Critical couplings of the finite-range well r²(1 − r⁶), from Birman–Schwinger traces

In the continuum in three dimensions, H = −∇² − g v(r) (ħ = 1, mass ½), with v(r) = r²(1 − r⁶) for r < 1 and v = 0 beyond. Bound states with ℓ = 3 appear at couplings g₁ < g₂ < …. Bound the first two from the sums Tₙ = Σⱼ gⱼ⁻ⁿ, then repeat for ℓ = 4 and for ℓ = 5.

Bounds are rounded outwards (lower ones down, upper ones up). Percentages come from the printed numbers.

At zero energy the radial function is r³f, with f″ + 8f′/r = −g v f and f(0) = 1. It joins 1/r⁴ at r = 1 when the Jost function D(g) = f(1) + f′(1)/7 vanishes. In f = Σ(−g)ⁿfₙ, with f₀ = 1, the step from v fₙ to fₙ₊₁ turns r^p into r^(p+2)/((p + 2)(p + 9)). With D = Σ(−g)ⁿdₙ, so that dₙ₊₁ = ∫₀¹ r v fₙ dr/7:

v f₀ = r² − r⁸
f₁ = r⁴/44 − r¹⁰/170
d₁ = 1/28 − 1/70 = 3/140 ≈ 0.02142857
v f₁ = r⁶/44 − 107r¹²/3740 + r¹⁸/170
f₂ = r⁸/5280 − 107r¹⁴/1099560 + r²⁰/91800
d₂ = 1/2464 − 107/366520 + 1/23800 = 1143/7330400 ≈ 0.0001559260
d₃ = 47503/83126736000, d₄ ≈ 1.260973×10⁻⁹, d₅ ≈ 1.858439×10⁻¹², d₆ ≈ 1.958514×10⁻¹⁵

Decimals are shown rounded, and later steps use unrounded values. D is the determinant Π(1 − g/gⱼ) of a positive kernel, so T₁ = d₁, T₂ = d₁T₁ − 2d₂, and so on by Newton's identities:

T₂ = 9/19600 − 1143/3665200 = 27/183260 ≈ 0.0001473317
T₃ = 81/25656400 − 3429/1026256000 + 47503/27708912000 = 53/34636140 ≈ 1.530194×10⁻⁶
T₄ ≈ 3.278986×10⁻⁸ − 2.297284×10⁻⁸ + 1.224542×10⁻⁸ − 5.043891×10⁻⁹ ≈ 1.701855×10⁻⁸
T₅ ≈ 1.925507×10⁻¹⁰, T₆ ≈ 2.189176×10⁻¹²

Positivity means Tₙ^(−1/n) < g₁ < Tₙ₋₁/Tₙ. By Bonferroni's inequalities, the first zero of D cut off at order n is a lower bound for odd n and an upper one for even n. A validated node count gives 87.7715 < g₁ < 87.7716, and brackets give each printed bound's relative error, from the middle of that interval.

n | Tₙ^(−1/n) | Tₙ₋₁/Tₙ | zero at order n
1 | 46.6 (47%) | none | 46.6 (47%)
2 | 82.3 (6.2%) | 145.5 (66%) | none
3 | 86.77 (1.1%) | 96.3 (9.7%) | 78.8 (10%)
4 | 87.55 (0.25%) | 90.0 (2.5%) | 90.2 (2.8%)
5 | 87.718 (0.061%) | 88.39 (0.70%) | 87.58 (0.22%)
6 | 87.757 (0.017%) | 87.96 (0.21%) | 87.786 (0.016%)

Four traces also define a 2×2 Ritz problem, (T₁ − gT₂)(T₃ − gT₄) = (T₂ − gT₃)², or g² − 839.3916g + 66815.32 = 0. Its roots G₁ ≈ 89.046 and G₂ ≈ 750.35 give g₁ ≤ 89.1, 1.7 times closer than T₃/T₄, and g₂ ≤ 751. Taking G₂⁻⁴ ≈ 3.15×10⁻¹² out of T₄ raises that trace's bound from 87.5526 to g₁ ≥ 87.5567, which removes 1.9% of its error. Taking G₁⁻² ≈ 0.00012612 out of T₂ gives g₂ ≥ 217, which is 23% below the node count's g₂ ≈ 281.42.

For ℓ = 4, the divisor is (p + 2)(p + 11) and D = f(1) + f′(1)/9:
v f₀ = r² − r⁸
f₁ = r⁴/52 − r¹⁰/190
d₁ = 1/36 − 1/90 = 1/60 ≈ 0.01666667
v f₁ = r⁶/52 − 121r¹²/4940 + r¹⁸/190
f₂ = r⁸/7072 − 121r¹⁴/1590680 + r²⁰/110200
d₂ = 1/3744 − 121/622440 + 1/34200 = 141/1383200 ≈ 0.0001019375
d₃ ≈ 3.274413×10⁻⁷, d₄ ≈ 6.499355×10⁻¹⁰
T₂ = 1/3600 − 141/691600 = 23/311220 ≈ 0.00007390271
T₃ = 23/18673200 − 47/27664000 + 2773237/2823138864000 = 41/79599780 ≈ 5.150768×10⁻⁷
T₄ ≈ 8.5846133×10⁻⁹ − 7.5334597×10⁻⁹ + 5.4573554×10⁻⁹ − 2.5997420×10⁻⁹ ≈ 3.908767×10⁻⁹
Then g² − 1149.217g + 132530.8 = 0, so 126.47 ≤ g₁ ≤ 130.1 and, from T₂, 260 ≤ g₂ ≤ 1020.

For ℓ = 5, the divisor is (p + 2)(p + 13) and D = f(1) + f′(1)/11:
v f₀ = r² − r⁸
f₁ = r⁴/60 − r¹⁰/210
d₁ = 1/44 − 1/110 = 3/220 ≈ 0.01363636
v f₁ = r⁶/60 − 3r¹²/140 + r¹⁸/210
f₂ = r⁸/9120 − 3r¹⁴/49000 + r²⁰/130200
d₂ = 1/5280 − 3/21560 + 1/46200 = 31/431200 ≈ 0.00007189239
d₃ = 2561/12467952000, d₄ ≈ 3.702580×10⁻¹⁰
T₂ = 9/48400 − 31/215600 = 1/23716 ≈ 0.00004216563
T₃ = 3/5217520 − 93/94864000 + 2561/4155984000 = 5207/24694708500 ≈ 2.108549×10⁻⁷
T₄ ≈ 2.8752939×10⁻⁹ − 3.0313878×10⁻⁹ + 2.8009995×10⁻⁹ − 1.4810319×10⁻⁹ ≈ 1.163874×10⁻⁹
Then g² − 1512.275g + 237744.8 = 0, so 171.2 ≤ g₁ ≤ 178.3 and, from T₃, 308 ≤ g₂ ≤ 1335.

In these two cases node counts give g₁ ≈ 127.06 and 172.49, and g₂ ≈ 349.52 and 423.60, so g₂/g₁ goes from 3.21 to 2.75 and 2.46. Bargmann's 1/T₁ now falls short of g₁ by 53% and 57%, and T₂^(−1/2) by 8.4% and 11%. Since 178.3 < 217, the first ℓ = 5 level binds before the second ℓ = 3 level.